Ground state of a quantum tree with five Dirichlet ends

The wires are AB, AC, CD, CE, EF, EG, EH, FI, HJ, JK, KL, AO, FO, HO, JO, KO of length 1. On each, the Hamiltonian is −d²/dx². At an end marked O, ψ = 0. At the vertices A to L, ψ is continuous and its outgoing slopes add up to zero. Bound the lowest level λ₁.

Bounds are rounded outwards (lower ones down, upper ones up), and the tabulated energies are rounded up. Gaps come from the printed bounds.

The total length is 16, and cutting AB, CD, EG, FI or KL would isolate a part from O, so rearrangement onto an interval with one free end gives λ₁ ≥ π²/1024 ≥ 0.00963.

The torsion function w solves −w″ = 1. Its vertex values, named after the vertices, obey Σ(own − neighbour's)/ℓ = Σℓ/2, summed over a vertex's wires, of lengths ℓ:

6A − 2B − 2C = 3
−2A + 2B = 1
−2A + 6C − 2D − 2E = 3
−2C + 2D = 1
−C + 4E − F − G − H = 2
−2E + 6F − 2I = 3
−2E + 2G = 1
−2E + 6H − 2J = 3
−2F + 2I = 1
−2H + 6J − 2K = 3
−2J + 6K − 2L = 3
−2K + 2L = 1

So (A, B, C, D, E, F, G, H, I, J, K, L) = (788, 901, 1124, 1237, 1008, 730, 1121, 605, 843, 468, 460, 573)/226.

wire | ℓ | w, with x from the first end | maximum | ∫w | ∫w²
AB | 1 | 394/113 + x − x²/2 | 3.987 at B | 3.820 | 14.62
AC | 1 | 394/113 + 449x/226 − x²/2 | 4.973 at C | 4.313 | 18.79
CD | 1 | 562/113 + x − x²/2 | 5.473 at D | 5.307 | 28.18
CE | 1 | 562/113 − 3x/226 − x²/2 | 4.973 at C | 4.800 | 23.06
EF | 1 | 504/113 − 165x/226 − x²/2 | 4.460 at E | 3.928 | 15.56
EG | 1 | 504/113 + x − x²/2 | 4.960 at G | 4.794 | 23.00
EH | 1 | 504/113 − 145x/113 − x²/2 | 4.460 at E | 3.652 | 13.60
FI | 1 | 365/113 + x − x²/2 | 3.730 at I | 3.563 | 12.72
HJ | 1 | 605/226 − 12x/113 − x²/2 | 2.677 at H | 2.457 | 6.07
JK | 1 | 234/113 + 105x/226 − x²/2 | 2.179 at x = 105/226 | 2.136 | 4.57
KL | 1 | 230/113 + x − x²/2 | 2.535 at L | 2.369 | 5.63
AO | 1 | 394/113 − 675x/226 − x²/2 | 3.487 at A | 1.827 | 4.35
FO | 1 | 365/113 − 617x/226 − x²/2 | 3.230 at F | 1.698 | 3.76
HO | 1 | 605/226 − 246x/113 − x²/2 | 2.677 at H | 1.422 | 2.62
JO | 1 | 234/113 − 355x/226 − x²/2 | 2.071 at J | 1.119 | 1.61
KO | 1 | 230/113 − 347x/226 − x²/2 | 2.035 at K | 1.101 | 1.56

For a positive function, the least value of −w″/w is a lower bound (Barta), so λ₁ ≥ 1/max w ≥ 0.1827. As a trial state, w gives λ₁ ≤ ∫w/∫w² ≈ 48.31/179.7, at most 0.2689.

Grounding one more vertex (ψ = 0 there) gives a lowest level of at most λ₂. The new torsion function peaks at 163/42 for A, 4.434 for B, 2.609 for C, 3.684 for D, 5/2 for E, 83/19 for F, 4.123 for G, 9/2 for H, 4.960 for I, 31/6 for J, 75/14 for K and 5.418 for L. With E grounded it has A = 2, B = 5/2, C = 2, D = 5/2, F = 1, G = 1/2, H = 25/26, I = 3/2, J = 18/13, K = 22/13, L = 57/26 and peaks at B and at D, so Barta gives λ₂ ≥ 0.400.

With more digits, the energy of w is 48.30678/179.7035 ≈ 0.268814, and its variance is 16/179.7035 − 0.268814² ≈ 0.016775. Temple's bound is 0.268814 − 0.016775/(0.4 − 0.268814), so λ₁ ≥ 0.1409, no better than Barta's 0.1827. Each further step solves −v″ = w and replaces w by v. The table gives its energy and variance, and Temple's bound both with λ₂ ≥ 0.4 and with λ₂ ≥ 0.616, which an exact count of levels proves.

step | upper | variance | lower, with 0.4 | with 0.616 | smaller gap/upper | time so far
1 | 0.268814 | 0.016775 | 0.1409 | 0.2204 | 18% | <1 ms
2 | 0.2543 | 0.000951 | 0.2477 | 0.2516 | 1.1% | 2 ms
3 | 0.2522771 | 0.00014 | 0.25132 | 0.25189 | 0.15% | 4 ms
4 | 0.2519706 | 2.2×10⁻⁵ | 0.251821 | 0.251910 | 0.024% | 7 ms